Casimir inequalities for a spin-1 Heisenberg strip with four sites, one triangle and two squares per cell

Each cell n ∈ ℤ has spins aₙ, bₙ, cₙ and dₙ of length 1 (ħ = 1), and

H = Σₙ [4 (aₙ·bₙ + cₙ·aₙ₊₁ + aₙ·cₙ + bₙ·aₙ₊₁) + 3 (bₙ·dₙ + dₙ·cₙ₊₁ + cₙ·bₙ₊₁)].

Bound the ground-state energy per cell, e, in exact rationals by adding angular momenta.

Bounds and percentage ranges are rounded outwards (lower ends down, upper ends up). The gap and percentages come from the printed bounds.

Averaged over n, let x = ⟨aₙ·bₙ + cₙ·aₙ₊₁⟩/2, y = ⟨aₙ·cₙ + bₙ·aₙ₊₁⟩/2, z = ⟨bₙ·dₙ + dₙ·cₙ₊₁⟩/2 and u = ⟨cₙ·bₙ₊₁⟩, so that e = 8x + 8y + 6z + 3u. A block here is two groups of spins, with one coupling inside each and one between them. The pairs in a group of total length A add up to [A(A + 1) − Σs(s + 1)]/2, and groups of lengths A ≥ B have a scalar product in [−B(A + 1), AB]. A block's lowest level, averaged over its images under the lattice's symmetries, is a linear inequality on the means, and a linear program combines these.

Single bonds give x ≥ −2, y ≥ −2, z ≥ −2 and u ≥ −2, so e ≥ −16 − 16 − 12 − 6 = −50.

Blocks of three spins:
- (c₁ + a₂ + b₂)² ≥ 0 puts its three pairs' sum at or above (0 − 3×2)/2, so 2x + u ≥ −3 (the last optimum had −6).
- With c₁ + b₂ of length 0, 1 or 2, 2 a₂·(c₁ + b₂) + c₁·b₂ is at least 0 − 2 = −2, −4 − 1 = −5 or −6 + 1 = −5, so 4x + u ≥ −5 (was −10).
- a₂·(b₁ + c₂) ≥ −1×(2 + 1), so y ≥ −3/2 (was −2).
- b₁·(d₁ + a₂) ≥ −1×(2 + 1), so y + z ≥ −3 (was −4).
Then e = 2(2x + u) + (4x + u) + 2y + 6(y + z) ≥ −6 − 5 − 3 − 18 = −32. An optimal point is x = −1, y = −3/2, z = −3/2, u = −1. Such blocks of four, five or six gain nothing in x, y, z and u alone.

Bring in the uncoupled p = ⟨bₙ·cₙ⟩, q = ⟨bₙ·bₙ₊₁ + cₙ·cₙ₊₁⟩/2 and r = ⟨bₙ·cₙ₊₁⟩, which must cancel in the end:
- With b₁ + c₁ + b₂ + c₂ of length 0, 1, 2, 3 or 4, 4 a₂·(b₁ + c₁ + b₂ + c₂) + b₁·c₁ + b₁·b₂ + b₁·c₂ + c₁·b₂ + c₁·c₂ + b₂·c₂ is at least −4, −11, −13, −14 or −14, so 8x + 8y + u + 2p + 2q + r ≥ −14.
- d₁·(b₁ + c₂) ≥ −1×(2 + 1), so z ≥ −3/2.
- With c₁ + b₂ of length 0, 1 or 2, −b₁·(c₁ + b₂) + c₁·b₂ is at least 0 − 2 = −2, −1 − 1 = −2 or −2 + 1 = −1, so u − p − q ≥ −2.
- b₁·c₂ ≤ 1×1, so r ≤ 1.
Then e = (8x + 8y + u + 2p + 2q + r) + 6z + 2(u − p − q) − r ≥ −14 − 9 − 4 − 1 = −28. An optimal point is x = −1/2, y = −3/2, z = −3/2, u = −1, p = 2/3, q = 1/3, r = 1.

All two-group blocks of up to six among seven consecutive spins (ordered a₁, b₁, c₁, d₁, a₂, …), with 16 unknowns, give e ≥ −138/5 = −27.6 from 9 inequalities, a separate certificate that is not printed. The uncoupled p, q and r were picked with hindsight, by trying subsets of the means in this program's certificate.

From above, take products of blocks in which two groups at full length are coupled to their least total spin. The projection theorem gives the moments, and a bond between blocks has their product. Periods of 1 and 2 cells were searched.
- Single spins, repeated every cell: point a₁, d₁ up and b₁, c₁ down. Then x = −1, y = −1, z = −1 and u = 1, so e ≤ −19.
- Pairs: nothing lower was found.
- Up to four spins, repeated every cell: couple b₁ + c₂ (spin 2) with d₁ + a₂ (spin 2) to a singlet, so that, for example, ⟨b₁·d₁⟩ = −3/2. Then x = 0, y = −3/2, z = −3/2 and u = 0, so e ≤ −21.

Numerically, weighted clusters of 8 spins certify e ≥ −26.487 (0.1 s for the best cluster tried), and a matrix-product state of bond dimension 32 certifies e ≤ −25.444 (3 s). The gap between the rational bounds −138/5 (from all two-group blocks) and −21 is 6.60, about 26% of |e| ≈ 25.444. By the numerical bounds, the rational lower bound's own error is 16 to 33% of that gap.

The matrix-product state has x = −0.8620, y = −1.2866, z = −1.4236, u = 0.0954, p = 0.6998, q = 0.5609 and r = 0.9359 (uncertified). Its excess over −28, which includes its own error, is the sum of each inequality's slack times its multiplier:

inequality | slack | multiplier | product
8x + 8y + u + 2p + 2q + r ≥ −14 | 0.3639 | 1 | 0.3639
z ≥ −3/2 | 0.0764 | 6 | 0.4584
u − p − q ≥ −2 | 0.8347 | 2 | 1.6694
r ≤ 1 | 0.0641 | 1 | 0.0641

These products, from the rounded means, add up to 2.5558.